Weighted cluster bounds for the t–J model on the tetragonal lattice at n = 1/2

Spin-½ electrons move on an infinite three-dimensional lattice, and the operators c are projected so that no site is doubly occupied. The bond vectors, in the lattice basis, are of two types:
  α (in the layers): (1,0,0), (0,1,0), with t = 1, J = 0.2
  β (between layers): (0,0,1), with t = 0.3, J = 0.02
Each site has six bonds.

  H = Σ_bonds [−t T_ij + J(S_i·S_j − (1/4) n_i n_j)],

with T_ij = Σ_σ (c†_iσ c_jσ + h.c.), n_i = n_i↑ + n_i↓ and S_i the spin at i. There are n = 1/2 electrons per site, and e is the ground-state energy per site. How well do clusters of 2 to 10 sites bound e from below?

Bounds are rounded outwards (lower ones down, upper ones up). Unless stated otherwise, gaps and percentages come from the printed numbers.

Single bonds. First write H as a sum of two-site operators h.
  α, 2 per cell: h = −T_12 + 0.2 S_1·S_2 − 0.05 n_1 n_2. With N = 0 to 2 electrons the lowest levels are 0, −1 and −0.2.
  β, 1 per cell: h = −0.3 T_12 + 0.02 S_1·S_2 − 0.005 n_1 n_2. The levels are 0, −0.3 and −0.02.
The minima add, so e ≥ 2 × (−1) − 0.3 = −2.3000.

Upper bounds come from trial states. Uncorrelated sites, filled at random, have energy −0.02625. A Fermi sea with one fixed spin direction on each site (a net spin of 0.25 per site) gives e ≤ −0.8323. Separate rods holding 5/9 of the bonds, in matrix-product states of bond dimension 120, give e ≤ −0.8638. A gap is the distance from a lower bound to −0.8638, relative to the energy −0.02625 + 0.8638 ≈ 0.8376 gained over the uncorrelated sites.

Anderson's clusters. Averaging a ground state over the lattice's symmetries keeps its energy and gives equivalent terms equal means. So if a cluster operator h has the same total coefficient, for each type of term, as one cell of H − μ Σ n_i, then e − 0.5μ = ⟨h⟩, which is at least the lowest level λ of h over all sectors of particle number and Sᶻ. Each bound has its own best μ, and a cluster's means refer to a mixture of the lowest states of h with the right density. The table gives the lower bound on e when each total is shared equally, and when the shares are optimized. Sites are named by position, so 100 is the site at (1,0,0).
row | sites | shape | bonds | largest sector | equal weights | optimized | gap | seconds
(a) | 000 001 010 | path | 1α 1β | 6 | −2.0300 | −2.0297 | 139% | <0.1
(b) | 000 001 010 011 | 4-ring | 2α 2β | 12 | −2.0297 | −2.0297 | 139% | <0.1
(c) | 000 001 010 100 | star | 2α 1β | 12 | −1.6406 | −1.6326 | 92% | <0.1
(d) | 000 001 010 100 110 | 4-ring, one dangling site | 4α 1β | 30 | −1.5373 | −1.5260 | 79% | <0.1
(e) | 001 010 011 021 111 | star | 3α 1β | 30 | −1.4609 | −1.4505 | 70% | <0.1
(f) | 000 001 010 011 100 110 | two 4-rings | 5α 2β | 90 | −1.5914 | −1.4921 | 75% | 0.2
(g) | 011 101 110 111 121 211 | star | 4α 1β | 90 | −1.3131 | −1.2838 | 50% | 0.1
(h) | 001 010 011 021 101 111 121 | two 4-rings, one dangling site | 7α 1β | 210 | −1.3662 | −1.2977 | 52% | 0.4
(i) | 011 101 110 111 112 121 211 | star | 4α 2β | 210 | −1.3033 | −1.2562 | 47% | 0.2
(j) | 000 001 010 011 100 101 110 111 | six 4-rings | 8α 4β | 560 | −1.4706 | −1.4706 | 72% | 0.2
(k) | 011 021 101 110 111 112 121 211 | 4-ring, four dangling sites | 6α 2β | 560 | −1.3156 | −1.2376 | 45% | 0.8
(l) | 001 011 021 101 110 111 121 201 211 | three 4-rings, one dangling site | 10α 1β | 1680 | −1.3216 | −1.2206 | 43% | 2
(m) | 001 011 021 101 110 111 112 121 211 | two 4-rings, three dangling sites | 8α 2β | 1680 | −1.2872 | −1.2015 | 40% | 3
(n) | 001 011 021 101 110 111 121 201 211 221 | four 4-rings, one dangling site | 12α 1β | 4200 | −1.3121 | −1.1971 | 40% | 4
(o) | 001 010 011 021 101 110 111 112 121 211 | three 4-rings, two dangling sites | 9α 3β | 4200 | −1.3335 | −1.1883 | 39% | 13
With equal weights (f), (h), (j), (k), (l), (n) and (o) each lose to some smaller cluster. Optimized, (g) with 6 sites beats every equal-weight row. At equal size, optimized (c) beats (b), (e) beats (d), (g) beats (f), (i) beats (h), (k) beats (j), (m) beats (l) and (o) beats (n) despite having fewer bonds.

Number the sites as listed, from 1. Row (a) has bonds α 13, β 12. Its optimized weights, at μ = −0.42, round to
  h = −2 T_13 − 0.3 T_12 + 0.4 S_1·S_3 + 0.02 S_1·S_2 − 0.1 n_1 n_3 − 0.005 n_1 n_2 + 0.21 n_1 + 0.01 n_2 + 0.2 n_3.
With 0, 1, 2, … electrons the lowest levels are about 0.00, −1.820, −1.820, 0.01. The proved minimum gives e ≥ −1.8197 − 0.42 × 0.5 = −2.0297.

Row (e) has bonds α 13 34 35, β 23. Its optimized weights, at μ = 0.543, round to
  h = −2(T_13 + T_34 + T_35)/3 − 0.3 T_23 + 0.4(S_1·S_3 + S_3·S_4 + S_3·S_5)/3 + 0.02 S_2·S_3 − 0.1(n_1 n_3 + n_3 n_4 + n_3 n_5)/3 − 0.005 n_2 n_3 − 0.492(n_1 + n_4 + n_5)/3 − 0.026 n_2 − 0.025 n_3.
The levels are about 0.00, −1.29, −1.722, −1.722, −1.722, −0.82. The proved minimum gives e ≥ −1.7221 + 0.543 × 0.5 = −1.4506. A separate certificate, not shown, has less rounded coefficients, and its own minimum over all particle numbers gives −1.4505.

Row (g) has bonds α 14 24 45 46, β 34. Its optimized weights, at μ = 0.37, round to
  h = −2(T_14 + T_24 + T_45 + T_46)/4 − 0.3 T_34 + 0.4(S_1·S_4 + S_2·S_4 + S_4·S_5 + S_4·S_6)/4 + 0.02 S_3·S_4 − 0.1(n_1 n_4 + n_2 n_4 + n_4 n_5 + n_4 n_6)/4 − 0.005 n_3 n_4 − 0.37(n_1 + n_2 + n_5 + n_6)/4 − 0.03 n_3 + 0.03 n_4.
The levels are about 0.00, −1.07, −1.468, −1.468, −1.471, −1.461, −0.63. The proved minimum gives e ≥ −1.4708 + 0.37 × 0.5 = −1.2858. A separate certificate with less rounded coefficients gives −1.2838.

Row (m) has bonds α 12 14 23 26 38 46 68 69, β 56 67. In its certificate, at μ = 0.02, h is the sum over rows of the coefficient times the average of the operators.
operators | equal share | mean at equal shares (uncertified) | optimized coefficient, rounded
T_ij on α bonds, total −2:
  T_12, T_23 | 1/4 | 0.55 | −0.31
  T_14, T_38 | 1/4 | 0.75 | −0.18
  T_26 | 1/8 | 0.42 | −0.49
  T_46, T_68 | 1/4 | 0.41 | −0.73
  T_69 | 1/8 | 0.58 | −0.29
S_i·S_j on α bonds, total 0.4:
  S_1·S_2, S_2·S_3 | 1/4 | −0.07 | 0.13
  S_1·S_4, S_3·S_8 | 1/4 | −0.07 | 0.05
  S_2·S_6 | 1/8 | −0.04 | 0.1
  S_4·S_6, S_6·S_8 | 1/4 | −0.03 | 0.09
  S_6·S_9 | 1/8 | −0.08 | 0.03
n_i n_j on α bonds, total −0.1:
  n_1 n_2, n_2 n_3 | 1/4 | 0.21 | −0.17
  n_1 n_4, n_3 n_8 | 1/4 | 0.15 | −0.11
  n_2 n_6 | 1/8 | 0.25 | −0.06
  n_4 n_6, n_6 n_8 | 1/4 | 0.24 | 0.11
  n_6 n_9 | 1/8 | 0.18 | 0.13
n_i, total −0.02:
  n_1, n_3 | 2/9 | 0.53 | 0.16
  n_2 | 1/9 | 0.55 | 0.12
  n_4, n_8 | 2/9 | 0.54 | −0.09
  n_5, n_7 | 2/9 | 0.41 | −0.02
  n_6 | 1/9 | 0.52 | −0.09
  n_9 | 1/9 | 0.47 | −0.1
The terms that leave no choice add −0.3(T_56 + T_67)/2 + 0.02(S_5·S_6 + S_6·S_7)/2 − 0.005(n_5 n_6 + n_6 n_7)/2.
The levels are about 0.00, −0.86, −1.15, −1.192, −1.213, −1.212, −1.203, −1.172, −1.02, −0.29. The proved minimum gives e ≥ −1.2127 + 0.02 × 0.5 = −1.2027. A separate certificate with less rounded coefficients gives −1.2015. Equal weights let ⟨T_14⟩ exceed ⟨T_46⟩ by 0.34, and the optimum brings both to about 0.53.

Reweighting (m) gains 0.0857, or 20% of its gap at equal weights. By the unrounded bounds of separate runs, reweighting only T_ij gives 87% of that gain, only n_i n_j gives 14%, only n_i gives 10% and only S_i·S_j gives 7%. Reweighting all but T_ij gives 72%, all but n_i n_j gives 99%, all but n_i gives 94% and all but S_i·S_j gives over 99%.

The gap 0.3377 of (m) splits among the terms of H by the difference of their uncertified means:
term | coefficient per site | mean in the bound | in the best trial state | part of the gap
T_ij on α bonds | −2 | 0.5294 | 0.4126 | 0.234
T_ij on β bonds | −0.3 | 0.3267 | 0.0000 | 0.098
S_i·S_j on α bonds | 0.4 | −0.0580 | −0.0424 | 0.006
Three smaller terms, not listed, make up −0.0003.

Result: −1.1883 ≤ e ≤ −0.8638, a gap of 39%. The lower bound comes from row (o), by a separate certificate that is not shown. The best mean-field energy found, −0.8323, is too high by 0.0315 to 0.3560.